Bottom of the lowest band, from local energies, in a hexagonal lattice with plane group p6mm

A particle in the infinite continuum has H = −∇² + V, where

V = −0.6 C₁ + 0.5 C₂
C₁ = cos x + cos y + cos(x − y)
C₂ = cos 2x + cos 2y + cos(2x − 2y)

The coordinates are the phases bᵢ·r of the cell's reciprocal basis, so ∇² = ∂x² + ∂x∂y + ∂y², with energies in units of ħ²b₁²/2m. Reciprocal vectors G = (h, j) have integer entries, and |G|² = h² + hj + j². Bound the least energy E₀, which is measured from V's mean.

Bounds are rounded outwards (lower ones down, upper ones up). Percentages come from the printed numbers.

Term by term V ≥ −(0.6×3 + 0.5×3) = −3.3, and subdividing the cell proves V ≥ v = −1.35. To improve on E₀ ≥ −1.35, write H = (∇ + ∇S)†·(∇ + ∇S) + ε, with S real and periodic. Here ε = V + ∇²S − |∇S|² is the local energy of exp(−S). The first term is nonnegative and annihilates exp(−S), so min ε ≤ E₀ ≤ max ε (Barta).

Build S from C₁ and C₂. Each symmetrized wave C below has −∇²C = tC, so its coefficient in ∇Cᵢ·∇Cⱼ is that in CᵢCⱼ times (tᵢ + tⱼ − t)/2.

wave | t | size at most
C₁ | 1 | 3
C₂ | 4 | 3
C₃ = cos(2x − y) + cos(x − 2y) + cos(x + y) | 3 | 3
C₄ = cos(3x − 2y) + cos(3x − y) + cos(2x − 3y) + cos(2x + y) + cos(x − 3y) + cos(x + 2y) | 7 | 6
C₅ = cos 3x + cos 3y + cos(3x − 3y) | 9 | 3
C₆ = cos(4x − 2y) + cos(2x − 4y) + cos(2x + 2y) | 12 | 3
C₇ = cos 4x + cos 4y + cos(4x − 4y) | 16 | 3

C₁² = 3/2 + C₁ + C₃ + (1/2) C₂, so |∇C₁|² = 3/2 + (1/2) C₁ − (1/2) C₃ − (1/2) C₂
C₁C₂ = (1/2) C₁ + C₃ + (1/2) C₄ + (1/2) C₅, so ∇C₁·∇C₂ = C₁ + C₃ − (1/2) C₄ − C₅
C₂² = 3/2 + C₂ + C₆ + (1/2) C₇, so |∇C₂|² = 6 + 2 C₂ − 2 C₆ − 2 C₇

For S = s₁C₁ + s₂C₂, ε has mean −1.5 s₁² − 6 s₂², and its terms include C₁ times −0.6 − s₁ − 0.5 s₁² − 2 s₁s₂ and C₂ times 0.5 − 4 s₂ + 0.5 s₁² − 2 s₂².

The coefficients −0.6 and 0.125 would make ∇²S cancel V. Tuned for a term-by-term estimate, S = −0.14 C₁ + 0.12 C₂ gives
ε = −0.1158 − 0.4362 C₁ + 0.001 C₂ + 0.0434 C₃ − 0.0168 C₄ − 0.0336 C₅ + 0.0288 C₆ + 0.0288 C₇.
The waves add up to at most 1.8162 in size, so E₀ ≥ −1.932, which is no better than v.

Tuned for the true minimum, S = −0.29 C₁ + 0.1 C₂ gives
ε = −0.18615 − 0.29405 C₁ + 0.12205 C₂ + 0.10005 C₃ − 0.029 C₄ − 0.058 C₅ + 0.02 C₆ + 0.02 C₇.
At (0, π/2), ε ≈ −0.662, and subdivision proves −0.668 ≤ ε ≤ 0.62 everywhere.

Since min ε is concave in S, it can be maximized numerically, and then proved by subdivision. The listed waves join S in order of their terms' sizes in the last ε above. The shortfall is measured from the upper end of −0.513143 ≤ E₀ ≤ −0.513142, which Ritz's method and a Schur complement give in 523 fully symmetric functions (the ground state is positive, so it has that symmetry).

waves in S | rounded coefficients of C₁, C₂ | E₀ ≥ | relative shortfall | time
C₁ and C₂ | −0.29, 0.10 | −0.664 | 29% | 34 ms
+ C₃, C₄ | −0.41, 0.089 | −0.574 | 12% | 69 ms
+ C₅, C₆, C₇ | −0.44, 0.11 | −0.543 | 5.8% | 0.1 s
+ 7 more from the previous row's ε | −0.49, 0.12 | −0.5195 | 1.2% | 0.8 s
+ 14 more from the previous row's ε | −0.50, 0.13 | −0.51351 | 0.072% | 4.4 s

Second-order perturbation theory gives −0.6²×(3/2)/1 − 0.5²×(3/2)/4 ≈ −0.6338, which is provably too low, by about 24% of |E₀|.

Scale V by λ, and compare the first row's bound and relative shortfall with those of the Schur complement on the 4 functions of least t, which lowers λV among the rest to a floor proved afresh for each λ. Barta's bounds use the unrounded coefficients.

λ | E₀ at most | floor of λV | rounded coefficients in S | Barta | Schur
0.25 | −0.0401329 | −0.338 | −0.12, 0.031 | −0.0811 (102%) | −0.0401362 (0.0082%)
1 | −0.513142 | −1.35 | −0.29, 0.10 | −0.664 (29%) | −0.5147 (0.30%)
4 | −3.44 | −5.4 | −0.57, 0.28 | −3.70 (7.6%) | −3.62 (5.2%)
16 | −16.94 | −21.6 | −1.1, 0.70 | −17.57 (3.7%) | −22.1 (30%)

Barta's bound is the higher only at λ = 16.